Temple's bound for H₁₂¹¹⁺ as an octahedron with a larger concentric octahedron

Nuclei 1–6 (charge 1) are 0.8 from the origin along ±x, ±y and ±z; nuclei 7–12 (charge 1) are 1.6 from the origin along ±x, ±y and ±z. They are held fixed. An electron in ℝ³, at distances r₁, …, r₁₂ from them, has H = −½Δ − 1/r₁ − … − 1/r₁₂ in atomic units. We enclose its ground energy E from a trial function's mean ⟨H⟩ and variance σ².

Bounds are rounded outwards (lower ones down, upper ones up), and gaps come from the printed numbers. Each basis's ⟨H⟩ and Eckart's numerator are rounded up, and ρ and Eckart's denominator down.

The point group Oh makes the sites within {1–6} and {7–12} equivalent. The distances, which the sums use unrounded, are
site | to 1–6 | to 7–12 | others' charge/distance, summed | ⟨H⟩ in its 1s orbital
1 | 1.13 (×4), 1.6 | 0.8, 1.79 (×4), 2.4 | 8.06 | −7.07
7 | 0.8, 1.79 (×4), 2.4 | 2.26 (×4), 3.2 | 5.98 | −5.78

The ground state has no node, so the group leaves it unchanged, and all trial functions below are invariant too. If ρ is at most the next level of that symmetry, then ⟨(H−E)(H−ρ)⟩ ≥ 0, so E ≥ ⟨H⟩ − σ²/(ρ − ⟨H⟩) once ⟨H⟩ < ρ. Birman–Schwinger with N Sturmian shells on each of the 12 sites and a bounded tail certifies these floors under the first three such levels:
N | lowest | second | third | time
2 | −11.8 | −10.9 | −9.35 | 20 ms
4 | −9.16 | −6.11 | −4.66 | 20 ms
6 | −9.03 | −5.70 | −3.61 | 20 ms
8 | −9.02 | −5.66 | −3.54 | 30 ms
12 | −9.01 | −5.65 | −3.53 | 0.1 s
20 | −9.006 | −5.644 | −3.523 | 4.0 s
So take ρ = −5.65.

As a first trial function u, add up
10e^(−1.5rᵢ²) + 4e^(−10rᵢ²) for i = 1–6;
−e^(−1.5rᵢ²) + e^(−10rᵢ²) for i = 7–12.
With T = −½Δ and V = T − H, normalized u has ⟨T⟩ = 1.42, ⟨V⟩ = 10.37, ‖Tu‖² = 4.71, 2⟨Tu,Vu⟩ = 34.77 and ⟨V²⟩ = 111.26. So ⟨H⟩ is in [−8.95, −8.94] and σ² = ‖Hu‖² − ⟨H⟩² ≈ 4.71 − 34.77 + 111.26 − 80.02, from unrounded integrals, is at most 1.19, which gives E ≥ −8.95 − 1.19/3.29 ≥ −9.32.

Now give each site Gaussians with exponents 0.08×2.5ʲ, j = 0–31 for s, 1–10 for p, 1–6 for d and 2–4 for f, and keep their combinations of that symmetry; the interval integrals take 43 s. Temple uses the Ritz vector, and Lehmann's bound is Temple's maximized over the basis, which grows in j or in angular momentum, whichever gives the smaller σ². The split is the percentage of σ² within 0.06 of a site, from 0.06 to 0.6, and beyond 0.6 (uncertified).
basis | size | ⟨H⟩ | σ² ≤ | split | Temple | Lehmann | its gap/(−E)
s, j≤3 | 8 | −8.911 | 1.88 | 32/50/18 | −9.49 | −9.41 | 5.5%
s, j≤6 | 14 | −8.956 | 0.957 | 54/26/20 | −9.25 | −9.18 | 2.5%
s, j≤10 | 22 | −8.9580 | 0.460 | 23/35/42 | −9.098 | −9.041 | 0.92%
sp, j≤10 | 42 | −9.0044 | 0.117 | 91/4/5 | −9.040 | −9.037 | 0.36%
sp, j≤15 | 52 | −9.00449 | 0.0210 | 53/18/29 | −9.0108 | −9.0092 | 0.052%
spd, j≤15 | 64 | −9.00499 | 0.0110 | 99/1/<1 | −9.0083 | −9.0082 | 0.036%
spd, j≤20 | 74 | −9.004994 | 0.00120 | 93/4/3 | −9.00536 | −9.00534 | 0.0038%
spd, j≤25 | 84 | −9.0049947 | 0.000213 | 60/22/18 | −9.005059 | −9.005046 | 0.00057%
spd, j≤31 | 96 | −9.0049947 | 0.000110 | 22/42/36 | −9.005028 | −9.005016 | 0.00024%
spdf, j≤31 | 102 | −9.0049963 | 3.76×10⁻⁵ | 29/58/13 | −9.005008 | −9.005007 | 0.00012%
In the last row Temple's bound is 3.76×10⁻⁵/3.35 ≈ 1.1×10⁻⁵ under ⟨H⟩, and beats the Sturmian floor −9.006.

Raising the top exponent from 74506 to 7.3×10⁶ divides σ² by 9.2 and lifts Temple's bound by 0.0029, while the unrounded ⟨H⟩ moves by 5×10⁻⁹. A missing cusp costs variance in proportion to (charge × ψ)² at the site. The best ψ has |ψ| = 0.51 at {1–6} and |ψ| = 0.11 at {7–12}, which, counting every site, predicts shares of 96% and 4%; within 0.06 of the sites, the row spd, j≤15 has 96% and 4%. In the row s, j≤10, Lehmann's vector cuts Temple's error, measured from −9.0049963, 2.6-fold although only 90% of it is the wanted state; 10% is the last row's second Ritz state, at −5.64.

Leaving out some of the 102 functions moves the two unrounded bounds as follows:
left out | ⟨H⟩ rises by | Lehmann falls by
j>10 | 5.2×10⁻⁶ | 0.030
exponents up to 0.2 | <10⁻⁸ | 2.2×10⁻⁸
p | 0.00039 | 0.0023
d | 6.1×10⁻⁵ | 0.00049
f | 1.6×10⁻⁶ | 8.8×10⁻⁶
those on {1–6} | 0.064 | 0.24
those on {7–12} | 0.0010 | 0.0013

The second level's floor from N = 2, −10.9, is under E itself and can't serve as ρ. With ρ = −6.11 from N = 4, Temple's last gap would be 1.3×10⁻⁵ in place of 1.1×10⁻⁵. Ignoring symmetry, ρ couldn't exceed the first excited level, about −7.18 (uncertified), which would widen the gap at least 1.8-fold. Lehmann's method with two levels under ρ = −3.53 gives E ≥ −9.005003. Its floor for the second level of this symmetry, with the second Ritz value, puts that level in [−5.642816, −5.642779], which is [3.362180, 3.362224] above E. By Eckart's inequality, at most (⟨H⟩ − E)/(ρ − E) ≤ 6.7×10⁻⁶/3.35 ≤ 2.0×10⁻⁶ of the last Ritz vector's squared norm lies outside the true state. Altogether −9.005003 ≤ E ≤ −9.0049963.